Two unequal rooms joined by two doors

The hard box 0 < x < 9, 0 < y < 5 has a thin hard wall at x = 6, open for 0 < y < 1 and 2 < y < 3. Bound the lowest levels of the continuum −∇².

Bounds, including those on the lowest level's shift, are rounded outwards (lower ones down, upper ones up). Gaps, percentages and the shift come from the printed numbers.

Without the wall, the first levels are 106π²/2025 = 0.5166 and 181π²/2025 = 0.8822. With the doors shut, the first is 61π²/900 = 0.6689399. At energy E, the mode sin qy with q = mπ/5 has κ = √(q² − E), and with unit value at the wall and zero at both ends, its slope drops there by D = κ(coth 6κ + coth 3κ).

Weinstein's method lowers the levels by relaxing ψ = 0 on the wall to the single condition ∫gψ dy = 0. Take g = 6 on (1, 1.25), 4 on (1.25, 1.75), 11 on (1.75, 2), 12 on (3, 3.25) and 3 on (3.25, 5), so that G = ∫g sin qy dy = [6 cos(q) − 2 cos(5q/4) + 7 cos(7q/4) − 11 cos(2q) + 12 cos(3q) − 9 cos(13q/4) − 3 cos(5q)]/q. At E = 0.658:

m | κ | D | G | G²/D ≤
1 | 0.5130456i | −8.075 | 10.498 | −13.64
2 | 0.9598 | 1.926 | −0.620 | 0.20
3 | 1.7015 | 3.403 | 2.846 | 2.39
4 | 2.379 | 4.758 | −1.960 | 0.81
5 | 3.035 | 6.070 | −4.225 | 2.95
6 | 3.6816 | 7.363 | −2.506 | 0.86
7 | 4.323 | 8.646 | 4.739 | 2.60
8 | 4.9607 | 9.921 | −0.465 | 0.03
9 | 5.596 | 11.19 | −2.639 | 0.63
10 | 6.231 | 12.46 | 0.637 | 0.04

The later terms add at most 2.88, for a total of at most −0.25. A negative total means that the constraint removes the one level below E, so λ₁ ≥ 0.658. From above, let ψ solve −∇²ψ = Eψ in each room. Across the doors it is piecewise linear, with 0 at the ends and 1 at 0.5 and 3 at 2.5. Its transform is F = [4 sin(q/2) − 2 sin(q) − 6 sin(2q) + 12 sin(5q/2) − 6 sin(3q)]/q². At E = 0.663:

m | κ | D | F | F²D ≤
1 | 0.517896i | −15.12 | 1.641 | −40.71
2 | 0.95715 | 1.920 | 0.284 | 0.16
3 | 1.700 | 3.400 | −1.017 | 3.52
4 | 2.3777 | 4.755 | 0.416 | 0.83
5 | 3.034 | 6.068 | 1.621 | 15.95
6 | 3.681 | 7.362 | 0.350 | 0.91
7 | 4.322 | 8.644 | −0.7193 | 4.48
8 | 4.960 | 9.920 | 0.1683 | 0.29
9 | 5.596 | 11.19 | 0.8076 | 7.30
11 | 6.863 | 13.73 | −0.541 | 4.02

The modes that the table skips have F = 0. The later terms add at most 2.55, for a total of at most −0.7. This has the sign of ∫|∇ψ|² − Eψ², so λ₁ ≤ 0.663. With several functions of each kind the sums become matrices, whose negative eigenvalues count the levels. The first row below starts afresh, with a constant g on each piece of wall and a single hat function in each door, and later rows subdivide these, most finely near the wall's tips. Levels that the first row already fixes to within 0.05% are left out.

functions g, ψ | λ₁ | λ₂ | λ₄ | λ₅ | λ₁'s gap/shift | time
2, 2 | 0.652 to 0.663 | 1.30 to 1.42 | 1.848 to 1.852 | 2.606 to 2.654 | 127% | 0.1 s
8, 5 | 0.6591 to 0.6615 | 1.376 to 1.403 | 1.849 to 1.851 | 2.630 to 2.644 | 28% | 0.1 s
15, 12 | 0.65997 to 0.66056 | 1.386 to 1.393 | 1.850 to 1.851 | 2.635 to 2.639 | 6.8% | 0.2 s
32, 29 | 0.660237 to 0.660283 | 1.388 to 1.390 | 1.850 to 1.851 | 2.636 to 2.638 | 0.53% | 0.4 s

The shift of λ₁ from the shut room is 0.008656 to 0.008703, and the table divides by the first. That is 5.7% of what removing the wall would give, with 40% of it open.